Frustrating spins 1/2 and 1 on a polyhedron of 10 triangles and 1 quadrilateral

Sites 1, 5, 7, 8 have spin s = 1/2; sites 2, 3, 4, 6 have spin s = 1. H = Σ J Sᵢ·Sⱼ over 17 bonds:
J = 1 on 1–3, 2–3, 2–7, 3–4, 4–5, 5–6, 5–8, 6–7, 7–8
J = x on 1–2, 1–4, 2–8, 3–5, 3–7, 4–8, 5–7, 6–8
As x rises from 0, bound the first point x* at which the ground state's total spin changes.

Bounds are rounded outwards (lower ones down, upper ones up), and the intercepts and slopes of the states' lines are rounded up. Percentages come from the printed bounds.

Write H = A + xB. For x ≤ 0, Lieb–Mattis applies to the sublattices {1,2,4,6,8} and {3,5,7}, of spins 2×1/2 + 3×1 = 4 and 1 + 2×1/2 = 2, so S = 2. Let E be the lowest energy with S = 2, and F that of the other 6 sectors. Certified diagonalization (<0.1 s) gives, at x = 0:
S | multiplets | energy ≥ | slope ⟨B⟩ ≤
0 | 30 | −5.335 | 0.949
1 | 72 | −6.186 | 1.975
2 | 76 | −6.842 | 3.310
3 | 52 | −4.803 | 3.421
4 | 24 | −2.134 | 3.503
5 | 7 | 1.161 | 3.648
The one sector left out has energy ≥ 4.999.

Split B into solvable pieces, with S(…) summing spins:
  S₈·S(2,4,6) ≥ −(1/2)×(3 + 1) = −2
  S₁·S(2,4) ≥ −(1/2)×(2 + 1) = −1.5
  0.5 S(3,5,7)² ≥ 0
Subtract the squares' s(s+1) terms, 1×0.75 + 0.5×2 = 1.75. So B ≥ −2 − 1.5 − 1.75 = −5.25. By Weyl, F ≥ −6.186 − 5.25x while E's state at x = 0 gives E ≤ −6.841 + 3.31x, so x* ≥ 0.655/8.56 ≥ 0.0765.

E and F are concave, so they lie above their chords and below their states' lines ⟨A⟩ + x⟨B⟩. The spin holds while one of E's lines is under F's chords, and has changed once one of F's lines is under E's chords. A coarse scan first finds the spin changed at x = 0.5, so start there.
x = 0.5: E ≥ −5.371 with line −6.436 + 2.132x, and F ≥ −6.074 (S = 0) with line −4.835 − 2.476x.
  −6.841 + 3.31x minus F's chord is −0.655 at 0 and 0.888 at 0.5, so x* ≥ 0.5×0.655/1.543 ≥ 0.21.
  −4.835 − 2.476x minus E's chord is 2.007 at 0 and −0.702 at 0.5, so x* ≤ 0.5×2.007/2.709 ≤ 0.38.
x = 0.3: E ≥ −5.895 with line −6.776 + 2.94x, and F ≥ −5.923 (S = 1) with line −5.915 − 0.021x.
  −6.776 + 2.94x minus F's chord is −0.59 at 0 and 0.029 at 0.3, so x* ≥ 0.3×0.59/0.619 ≥ 0.2859.
  −5.915 − 0.021x minus E's chord is 0.927 at 0 and −0.0263 at 0.3, so x* ≤ 0.3×0.927/0.9533 ≤ 0.2918.
x = 0.29: E ≥ −5.9242 with line −6.7825 + 2.96x, and F ≥ −5.9223 (S = 1) with line −5.9252 + 0.0104x.
  [0, 0.29] is safe: at worst, at 0.29, −5.924 < −5.923.
  −6.7825 + 2.96x minus F's chord is −0.0018 at 0.29 and 0.0285 at 0.3, so x* ≥ 0.29 + 0.01×0.0018/0.0303 ≥ 0.2905.
  −5.9252 + 0.0104x minus E's chord is 0.002016 at 0.29 and −0.02708 at 0.3, so x* ≤ 0.29 + 0.01×0.002016/0.029096 ≤ 0.2907.

So 0.2905 ≤ x* ≤ 0.2907. The width is 0.069% of the lower end, and Weyl's bound reached 26% of that end. To first order in x, S = 1 would cross at (−6.186 + 6.842)/(3.31 − 1.975) ≈ 0.491. Classical spins start to cant near 0.241. Further diagonalization finds a ground state with S = 1 at x = 0.292; S = 0 at x = 0.5 and 1; S = 1 at x = 1.5 and 2; S = 2 at x = 3, 5 and 10.